A wire network of seven cells at flux 3/8 per square

· 1 1 · ·
· 1 · · ·
2 3 3 · ·
4 3 3 5 6
· · 7 · ·

Equal digits mark the unit squares of one cell, and thin wires follow the cells' outlines. With f = 3/8 flux quanta per square, bound the lowest eigenvalue λ of (−i d/ds − a)², where a is the vector potential along a wire and junctions are Kirchhoff. In a superconductor, λ sets the Little–Parks shift of Tc.

Bounds are rounded outwards (lower ones down, upper ones up). Percentages come from the printed bounds.

From the picture's lower left corner, the junctions are at A(1, 3), B(2, 3), C(0, 2), D(1, 2), E(3, 2), F(4, 2), G(1, 1), H(2, 1), I(3, 1), J(4, 1). A ring of length P whose flux is δ from an integer costs at least (2πδ/P)². Share out each wire's kinetic energy among rings:

cells enclosed | wires | P | flux | level | share | share×level ≥
1 | AB AB′ | 8 | 9/8 | π²/1024 | 1/6 | 0.0016
2 | AC AD CD | 4 | 3/8 | 9π²/256 | 1/6 | 0.0578
3 | AB AD BE DG EI GH HI | 8 | 3/2 | π²/64 | 1/6 | 0.0257
4 | CD CG DG | 4 | 3/8 | 9π²/256 | 1/6 | 0.0578
5 | EF EI FJ IJ | 4 | 3/8 | 9π²/256 | 1/6 | 0.0578
6 | FJ FJ′ | 4 | 3/8 | 9π²/256 | 1/6 | 0.0578
7 | HI HI′ | 4 | 3/8 | 9π²/256 | 1/6 | 0.0578
1, 3 | AB′ AD BE DG EI GH HI | 14 | 21/8 | 9π²/3136 | 2/3 | 0.0188
1, 2, 3, 4, 5, 6, 7 | AB′ AC BE CG EF FJ′ GH HI′ IJ | 22 | 9/2 | π²/484 | 1/6 | 0.0033

No wire's shares may exceed 1 in all, and each wire collects share×level from every ring through it. The phase θ is for later.

wire | cells beside it | ℓ | θ = 2πf∫x dy | share used | cost per probability
AB | 1, 3 | 1 | 0 | 1/3 | 0.0016 + 0.0257 = 0.0273
AB′ | 1 | 7 | −9π/4 | 1 | 0.0016 + 0.0188 + 0.0033 = 0.0237
AC | 2 | 2 | 0 | 1/3 | 0.0578 + 0.0033 = 0.0611
AD | 2, 3 | 1 | −3π/4 | 1 | 0.0578 + 0.0257 + 0.0188 = 0.1023
BE | 3 | 2 | −9π/4 | 1 | 0.0257 + 0.0188 + 0.0033 = 0.0478
CD | 2, 4 | 1 | 0 | 1/3 | 0.0578 + 0.0578 = 0.1156
CG | 4 | 2 | 0 | 1/3 | 0.0578 + 0.0033 = 0.0611
DG | 3, 4 | 1 | −3π/4 | 1 | 0.0257 + 0.0578 + 0.0188 = 0.1023
EF | 5 | 1 | 0 | 1/3 | 0.0578 + 0.0033 = 0.0611
EI | 3, 5 | 1 | −9π/4 | 1 | 0.0257 + 0.0578 + 0.0188 = 0.1023
FJ | 5, 6 | 1 | −3π | 1/3 | 0.0578 + 0.0578 = 0.1156
FJ′ | 6 | 3 | −15π/4 | 1/3 | 0.0578 + 0.0033 = 0.0611
GH | 3 | 1 | 0 | 1 | 0.0257 + 0.0188 + 0.0033 = 0.0478
HI | 3, 7 | 1 | 0 | 1 | 0.0257 + 0.0578 + 0.0188 = 0.1023
HI′ | 7 | 3 | 3π/4 | 1/3 | 0.0578 + 0.0033 = 0.0611
IJ | 5 | 1 | 0 | 1/3 | 0.0578 + 0.0033 = 0.0611

The cheapest wire bounds the whole, so λ ≥ 0.0237, set by AB′. From above, London's trial state has constant modulus. If its phase winds (1, 0, 2, 0, 0, 0, 0) times around the cells, its loop currents 2πj obey Kirchhoff's equations, with lengths as resistances and winding − flux as the source:

8j₁ − j₃ = 1 − 9/8
4j₂ − j₃ − j₄ = −3/8
−j₁ − j₂ + 8j₃ − j₄ − j₅ − j₇ = 2 − 3/2
−j₂ − j₃ + 4j₄ = −3/8
−j₃ + 4j₅ − j₆ = −3/8
−j₅ + 4j₆ = −3/8
−j₃ + 4j₇ = −3/8

Thus j ≈ (−0.015333, −0.124222, 0.002335, −0.124222, −0.124377, −0.124844, −0.093166), and Σj×(right side) ≈ 0.22465. Times 4π², over the total length 29, this gives λ ≤ 0.3059. The windings (1, 0, 2, 0, 0, 1, 0) give the next-lowest value, 0.3299.

Solving on each wire gives an exact count. The levels below k² number Σ⌊kℓ/π⌋ plus the negative pivots of the Hermitian matrix with diagonal Σ cot kℓ and off-diagonals −Σexp(iθ)/sin kℓ.

Here every kℓ is below π, so only the pivots count.

k | pivots, A to J | count
0.3081 | 7.03, 1.34, 4.73, 3.80, 3.25, 3.70, 3.90, 4.25, 0.790, 0.938 | 0
0.3082 | 7.03, 1.34, 4.73, 3.79, 3.23, 3.67, 3.85, 4.22, 0.530, −1.22 | 1

The count gives 0.094925 ≤ λ ≤ 0.094988. The rings reach 25% of that upper bound, and London's exceeds it by 222%.

The three methods at this and other fields:

flux f | rings' bound, best shares | λ | London's bound | windings
1/16 | 0.0214 | 0.0390 to 0.0391 | 0.0396 | (0, 0, 0, 0, 0, 0, 0)
1/8 | 0.0385 | 0.0723 to 0.0724 | 0.0756 | (0, 0, 1, 0, 0, 0, 0)
3/16 | 0.0464 | 0.107 to 0.108 | 0.110 | (1, 0, 1, 0, 0, 0, 0)
1/4 | 0.0362 | 0.101 to 0.102 | 0.162 | (1, 0, 1, 0, 0, 0, 0)
3/8 | 0.0249 | 0.094925 to 0.094988 | 0.306 | (1, 0, 2, 0, 0, 0, 0)
1/2 | 0.0798 | 0.158 to 0.159 | 0.401 | (2, 0, 2, 1, 1, 0, 0)